Ground-state bootstrap of a ring of double wells with one diagonal

On the whole of ℝ⁴, with ħ = 1, H = ½(p_x² + p_y² + p_z² + p_w²) + V and
  V = −0.5(x² + y² + z² + w²) + 0.5(x⁴ + y⁴ + z⁴ + w⁴) − 0.5(xw + xy + xz + yz + zw).
Bound the ground energy E₀ on both sides.

Bounds, including derived ones, are rounded outwards (lower ones down, upper ones up). Widths, growth factors and percentages come from the printed numbers.

Expanded, V = 0.5x⁴ + 0.5y⁴ + 0.5z⁴ + 0.5w⁴ − 0.5x² − 0.5xy − 0.5xz − 0.5xw − 0.5y² − 0.5yz − 0.5z² − 0.5zw − 0.5w². The ground state is invariant under (x, y, z, w) → (−x, −y, −z, −w), (y, w) → (w, y) and (x, z) → (z, x). The partial derivatives of V are
  V_x = 2x³ − x − 0.5y − 0.5z − 0.5w
  V_y = 2y³ − 0.5x − y − 0.5z
  V_z = 2z³ − 0.5x − 0.5y − z − 0.5w
  V_w = 2w³ − 0.5x − 0.5z − w
Stationarity, ⟨[H, O]⟩ = 0, gives
  O = xp_x: ⟨p_x²⟩ = 2⟨x⁴⟩ − ⟨x²⟩ − 0.5⟨xy⟩ − 0.5⟨xz⟩ − 0.5⟨xw⟩
  O = yp_y: ⟨p_y²⟩ = 2⟨y⁴⟩ − 0.5⟨xy⟩ − ⟨y²⟩ − 0.5⟨yz⟩
  O = xp_y − yp_x: −2⟨x³y⟩ + 2⟨xy³⟩ − 0.5⟨x²⟩ − 0.5⟨xz⟩ + 0.5⟨y²⟩ + 0.5⟨yz⟩ + 0.5⟨yw⟩ = 0
  O = xp_w − wp_x: −2⟨x³w⟩ + 2⟨xw³⟩ − 0.5⟨x²⟩ − 0.5⟨xz⟩ + 0.5⟨yw⟩ + 0.5⟨zw⟩ + 0.5⟨w²⟩ = 0
  O = yp_z − zp_y: −2⟨y³z⟩ + 2⟨yz³⟩ − 0.5⟨xy⟩ + 0.5⟨xz⟩ − 0.5⟨y²⟩ − 0.5⟨yw⟩ + 0.5⟨z²⟩ = 0
  O = zp_w − wp_z: −2⟨z³w⟩ + 2⟨zw³⟩ − 0.5⟨xz⟩ + 0.5⟨xw⟩ + 0.5⟨yw⟩ − 0.5⟨z²⟩ + 0.5⟨w²⟩ = 0
So E₀ = ⟨ε⟩, with ε = 1.5x⁴ + 1.5y⁴ + 1.5z⁴ + 1.5w⁴ − x² − xy − xz − xw − y² − yz − z² − zw − w².

Every state has ⟨O†O⟩ ≥ 0, and the ground state also has ⟨O†[H, O]⟩ ≥ 0, as O cannot lower its energy. For O = ∂_x + W, with a polynomial W, these are ⟨P⟩ ≥ 0 and ⟨N⟩ ≥ 0, where
  P = xV_x + W² − W_x, N = ½V_xx − 2WV_x + 0.5|∇W|², and likewise in the other variables.

From below:
  O = ∂_x + x − 0.3y − 0.3z − 0.3w: P₁ = 2x⁴ − 1.1xy − 1.1xz − 1.1xw + 0.09y² + 0.18yz + 0.18yw + 0.09z² + 0.18zw + 0.09w² − 1
  O = ∂_y − 0.3x + y − 0.3z − 0.1w: P₂ = 2y⁴ + 0.09x² − 1.1xy + 0.18xz + 0.06xw − 1.1yz − 0.2yw + 0.09z² + 0.06zw + 0.01w² − 1
  O = ∂_z − 0.3x − 0.3y + z − 0.3w: P₃ = 2z⁴ + 0.09x² + 0.18xy − 1.1xz + 0.18xw + 0.09y² − 1.1yz + 0.18yw − 1.1zw + 0.09w² − 1
  O = ∂_w − 0.3x − 0.1y − 0.3z + w: P₄ = 2w⁴ + 0.09x² + 0.06xy + 0.18xz − 1.1xw + 0.01y² + 0.06yz − 0.2yw + 0.09z² − 1.1zw − 1
  ε − 0.5P₁ − 0.5P₂ − 0.5P₃ − 0.5P₄ = 0.5x⁴ + 0.5y⁴ + 0.5z⁴ + 0.5w⁴ − 1.135x² − 0.02xy − 0.08xz − 0.02xw − 1.095y² − 0.02yz + 0.02yw − 1.135z² − 0.02zw − 1.095w² + 2
This is −0.7 plus a sum of squares, whose exact Gram blocks have sizes 10 and 2.
Hence E₀ ≥ −0.7.

From above:
  O = ∂_x + 2x − 0.1y − 0.2z − 0.1w: N₅ = −8x⁴ + 0.4x³y + 0.8x³z + 0.4x³w + 7x² + 1.8xy + 1.6xz + 1.8xw − 0.1y² − 0.3yz − 0.2yw − 0.2z² − 0.3zw − 0.1w² + 1.53
  O = ∂_y − 0.1x + 2.1y − 0.1z: N₆ = 0.4xy³ − 8.4y⁴ + 0.4y³z − 0.1x² + 1.9xy − 0.2xz + 7.2y² + 1.9yz − 0.1z² + 1.715
  O = ∂_z − 0.2x − 0.1y + 2z − 0.1w: N₇ = 0.8xz³ + 0.4yz³ − 8z⁴ + 0.4z³w − 0.2x² − 0.3xy + 1.6xz − 0.3xw − 0.1y² + 1.8yz − 0.2yw + 7z² + 1.8zw − 0.1w² + 1.53
  O = ∂_w − 0.1x − 0.1z + 2.1w: N₈ = 0.4xw³ + 0.4zw³ − 8.4w⁴ − 0.1x² − 0.2xz + 1.9xw − 0.1z² + 1.9zw + 7.2w² + 1.715
  −ε − 0.23N₅ − 0.22N₆ − 0.23N₇ − 0.22N₈ = 0.34x⁴ − 0.092x³y − 0.184x³z − 0.092x³w − 0.088xy³ − 0.184xz³ − 0.088xw³ + 0.348y⁴ − 0.088y³z − 0.092yz³ + 0.34z⁴ − 0.092z³w − 0.088zw³ + 0.348w⁴ − 0.52x² + 0.237xy + 0.352xz + 0.237xw − 0.538y² + 0.237yz + 0.092yw − 0.52z² + 0.237zw − 0.538w² − 1.4584
This is −2.5 plus a sum of squares, whose exact Gram matrix has size 11.
Hence E₀ ≤ 2.5.

Give weight 1 to x, y, z and w and weight 2 to each momentum. Both conditions, for all O up to a total weight, and stationarity, for products of two such O, form a semidefinite program in the moments. Its least and greatest ⟨H⟩ bound E₀, and its duals are checked exactly. The width between the bounds is relative to the zero-point energy, E₀ − min V ≈ 3.68.

constraints | free moments | lower | upper | width | seconds
⟨V⟩ with position moments only | 19 | −2.5529 | none | — | 0.06
weight 2, without ⟨O†[H, O]⟩ ≥ 0 | 18 | −0.60 | none | — | 0.08
weight 2 (19 operators) | 18 | −0.60 | 2.39 | 0.81 | 0.1
weight 3 (55 operators) | 56 | 1.086 | 1.46 | 0.10 | 0.6
weight 4 (140 operators) | 138 | 1.12967 | 1.192 | 0.017 | 4
weight 5 (316 operators) | 322 | 1.130520 | 1.13101 | 1.3×10⁻⁴ | 91

Trial states give E₀ ≤ 1.31 (Hartree product) and E₀ ≤ 1.130577 (15 oscillator states a variable). The bootstrap's upper bound passes the first at weight 4.

With constraints left out at weight 3, each bound's distance from the opposite end of the best interval, [1.130520, 1.130577], grows by the factor in brackets:

restriction | lower | upper
no O above weight 2 mixes variables | 1.036 (×2.1) | 1.48 (×1.1)
no O above weight 2 mixes three variables | 1.085 (×1.0) | 1.46 (×1.0)
⟨O†[H, O]⟩ ≥ 0 only to weight 2, stationarity kept | −0.60 (×39) | 2.39 (×3.8)
⟨O†O⟩ only to weight 2 | −0.60 (×39) | 2.39 (×3.8)
no O of weight 3 acts on x or z | 0.23 (×20) | 1.87 (×2.2)

The same constraints bound other means. The further columns are uncertified.

mean of | certified at weight 3 | a loose optimum at weight 2, without ⟨O†[H, O]⟩ ≥ 0 | Hartree product state
x² | [0.45, 0.79] | 1.20 | 0.53
y² | [0.43, 0.69] | 1.07 | 0.50
xy | [0.08, 0.43] | 0.75 | 0.095
yw | [−0.02, 0.35] | 0.61 | 0.075
x⁴ | [0.61, 1.20] | 1.45 | 0.67
p_x² | [0.60, 0.93] | 0.52 | 0.66

O = x + 0.67y + z + 0.67w − 0.06x³ − 0.1x²y − 0.07x²z − 0.1x²w − 0.07xz² − 0.1yz² − 0.06z³ − 0.1z²w has zero mean, ⟨O[H, O]⟩ ≤ 1.118 and ⟨O²⟩ ≥ 1.3974, so E₁ − E₀ ≤ 0.801 (diagonalization gives 0.408). A Gaussian with variances 0.41, 0.41, 0.41 and 0.41 gives E₀ ≤ 1.409, above the best upper bound by 7.6% of the zero-point energy. The harmonic approximation min V + ½Σω, with min V ≈ −2.553 and ω ≈ 2.12, 2.29, 2.56, 2.60, gives 2.232, which is provably too high.